Symmetry sectors of the spin-1/2 XXZ model on a triangle with three tails

The bonds ⟨ij⟩ are 1–2, 1–3, 1–4, 2–3, 2–5, 3–6. H = Σ J [SᵢˣSⱼˣ + SᵢʸSⱼʸ + Δ SᵢᶻSⱼᶻ], in the sector whose total Sᶻ is N below its maximum. Enclose the lowest eigenvalue E₀, and find its symmetry, for
  N = 3; J = 4; Δ = 2

Bounds are rounded outwards (lower ones down, upper ones up), and the distance from E₀ to the levels of any other sector is rounded down.

Split the 20 states by their signs under the site swap (1 2)(4 5) and ↑ ↔ ↓. In a sector, the amplitudes of a few configurations fix the rest, and each row below gives Hψ at one of them.

Sector (+ +), on ↓↓↓↑↑↑, ↓↓↑↓↑↑, ↓↓↑↑↑↓, ↓↑↓↓↑↑, ↓↑↓↑↓↑, ↓↑↓↑↑↓: [[0, 0, 2, 0, 4, 0], [0, 0, 0, 2, 2, 2], [2, 0, −8, 0, 4, 4], [0, 2, 0, 2, 2, 0], [2, 2, 2, 2, −6, 0], [0, 2, 2, 0, 0, 2]]. Its characteristic polynomial is x⁶ + 10x⁵ − 48x⁴ − 360x³ + 912x² + 1152x − 2304 = (x³ + 10x² − 12x − 48)(x³ − 36x + 48). At x = −10.8 − u, x³ + 10x² − 12x − 48 is −(u³ + 22.4u² + 121.92u + 11.712), which has no zero for u ≥ 0, and at x = −10.7 it has the other sign, 0.257. At x = −7 − u, x³ − 36x + 48 is −(u³ + 21u² + 111u + 43). So the lowest root lies between −10.8 and −10.7.

Sector (+ −), on ↓↓↓↑↑↑, ↓↓↑↓↑↑, ↓↓↑↑↑↓, ↓↑↓↓↑↑, ↓↑↓↑↓↑, ↓↑↓↑↑↓: [[0, 0, 2, 0, 4, 0], [0, 0, 0, 2, 2, −2], [2, 0, −8, 0, −4, 4], [0, 2, 0, −2, 2, 0], [2, 2, −2, 2, −10, 0], [0, −2, 2, 0, 0, 2]]. Its polynomial is x⁶ + 18x⁵ + 32x⁴ − 456x³ − 752x² + 1920x = x(x² + 12x − 20)(x³ + 6x² − 20x − 96). At x = −7 − u, x³ + 6x² − 20x − 96 is −(u³ + 15u² + 43u + 5). The factor x² + 12x − 20 first vanishes at −6 − 2√14 ≈ −13.48 and x vanishes at 0. The lowest root is −6 − 2√14 ≈ −13.4833.

Sector (− +), on ↓↓↑↓↑↑, ↓↑↓↓↑↑, ↓↑↓↑↓↑, ↓↑↓↑↑↓: [[0, 2, −2, −2], [2, −2, −2, 0], [−2, −2, −10, 0], [−2, 0, 0, −2]]. Its polynomial is x⁴ + 14x³ + 28x² − 96x − 192 = (x + 4)(x³ + 10x² − 12x − 48). At x = −10.8 − u, x³ + 10x² − 12x − 48 is −(u³ + 22.4u² + 121.92u + 11.712), and at x = −10.7 it is 0.257. The factor x + 4 vanishes at −4. So the lowest root lies between −10.8 and −10.7.

Sector (− −), on ↓↓↑↓↑↑, ↓↑↓↓↑↑, ↓↑↓↑↓↑, ↓↑↓↑↑↓: [[0, 2, −2, 2], [2, 2, −2, 0], [−2, −2, −6, 0], [2, 0, 0, −2]]. Each diagonal entry, less the sizes of the rest of its row, gives the start of a Gershgorin disc: −6, −2, −10, −4. So no level is below −10.

So E₀ = −6 − 2√14 ≈ −13.4833, in sector (+ −). Every level of the other sectors is at least 2.68 higher. A bound from the fully symmetric sector alone would have been false.